Two strictly correlated electrons in a dot of 14 squares

In the continuous plane, the density ρ is constant on unit squares, listed with their lowest corners: A (1,0) 0.15, B (1,1) 0.15, C (2,1) 0.05, D (0,2) 0.2, E (2,2) 0.2, F (3,2) 0.2, G (0,3) 0.1, H (1,3) 0.1, J (2,3) 0.2, K (3,3) 0.15, L (4,3) 0.05, M (1,4) 0.15, P (2,4) 0.1, Q (3,4) 0.2. Pairs at distance d repel with w = 1/√(d² + 1). V is the least mean repulsion of any plan, a joint distribution of the 2 positions with density ρ.

Bounds on V are rounded outwards (lower ones down, upper ones up), and the constant κ is rounded up. Gaps come from the printed numbers.

With ∫rρ = (4.5, 6) and ∫r²ρ ≈ 33.533, the mean d² of a pair is at most 2(33.533 − 56.25/2) ≈ 10.82, which would need a fixed centre of mass. As w is falling and convex in d², V ≥ 0.290.

A plan on cell centres becomes a continuous one, with the same distances, when all particles slide together across their cells. This one gives V ≤ 0.334:
probability | cells | d² | repulsion, rounded
0.15 | AJ | 10 | 0.302
0.05 | BJ | 5 | 0.408
0.05 | BP | 10 | 0.302
0.05 | BQ | 13 | 0.267
0.05 | CP | 9 | 0.316
0.15 | DK | 10 | 0.302
0.05 | DQ | 13 | 0.267
0.1 | EM | 5 | 0.408
0.1 | EQ | 5 | 0.408
0.1 | FG | 10 | 0.302
0.05 | FH | 5 | 0.408
0.05 | FM | 8 | 0.333
0.05 | HL | 9 | 0.316

For a lower bound, take any plan and round each coordinate up or down at random, independently and without bias, to a mesh of spacing h. That adds a variance of h²/6 on average, so if w″ ≤ κ the repulsion rises by at most κh²/6 for each pair and axis, or κh²/3 in all. Here w″ peaks at d² = 1.5, and κ = 0.203 suffices. Whatever the plan, each cell's weight goes equally to its corners, giving node occupations m. So for any potential u on the nodes, the rounded plan costs at least the mesh bound, Σmu + min(repulsion − Σu), minimized over all their configurations. For h = 1, with an optimal u rounded:
y = 0, x = 1, 2: m = 0.0375, 0.0375; u = 0, 0.01
y = 1, x = 1, 2, 3: m = 0.075, 0.0875, 0.0125; u = 0.049, 0.083, 0.069
y = 2, x = 0, 1, 2, 3, 4: m = 0.05, 0.0875, 0.1, 0.1125, 0.05; u = 0.034, 0.115, 0.181, 0.166, 0.1
y = 3, x = 0, 1, 2, 3, 4, 5: m = 0.075, 0.1, 0.125, 0.1875, 0.1, 0.0125; u = 0.049, 0.149, 0.256, 0.233, 0.132, 0.025
y = 4, x = 0, 1, 2, 3, 4, 5: m = 0.025, 0.0875, 0.1375, 0.1625, 0.1, 0.0125; u = 0.034, 0.132, 0.198, 0.183, 0.117, 0.011
y = 5, x = 1, 2, 3, 4: m = 0.0375, 0.0625, 0.075, 0.05; u = 0.066, 0.1, 0.086, 0.043
Rounded down, Σmu is 0.2720 and the minimum is 0.0342, with particles at (0, 3) and (3, 3).

Finer meshes, with upper bounds from sliding plans across cells of side h (the best of which stands for V in gap/V), give
h | nodes | mesh bound | κh²/3, rounded up | V ≥ | V ≤ | gap/V | time
1 | 26 | 0.306 | 0.068 | 0.238 | 0.334 | 30% | 0.02 s
1/2 | 80 | 0.3146 | 0.0170 | 0.2976 | 0.3208 | 7.3% | 0.03 s
1/3 | 162 | 0.3159 | 0.0076 | 0.3083 | 0.3191 | 3.4% | 0.06 s
1/4 | 272 | 0.3164 | 0.0043 | 0.3121 | 0.3182 | 1.9% | 0.1 s
1/6 | 576 | 0.31685 | 0.00188 | 0.31497 | 0.31763 | 0.84% | 0.5 s
1/8 | 992 | 0.31698 | 0.00106 | 0.31592 | 0.31745 | 0.48% | 1 s

Averages over the finest plan (uncertified):
one electron in | its partner's position | distance
A, around (1.5, 0.5) | (2.4, 3.6) | 3.2
B, around (1.5, 1.5) | (3.1, 4.3) | 3.3
C, around (2.5, 1.5) | (2.2, 4.4) | 3.0
D, around (0.5, 2.5) | (3.4, 3.5) | 3.1
E, around (2.5, 2.5) | (2.3, 4.6) | 2.7
F, around (3.5, 2.5) | (1.1, 3.8) | 2.9
G, around (0.5, 3.5) | (3.3, 2.8) | 2.9
H, around (1.5, 3.5) | (4.0, 2.8) | 2.8
J, around (2.5, 3.5) | (1.4, 1.0) | 3.2
K, around (3.5, 3.5) | (0.6, 2.5) | 3.2
L, around (4.5, 3.5) | (1.7, 3.2) | 2.9
M, around (1.5, 4.5) | (3.0, 2.3) | 2.8
P, around (2.5, 4.5) | (2.1, 1.6) | 3.0
Q, around (3.5, 4.5) | (1.7, 2.1) | 3.0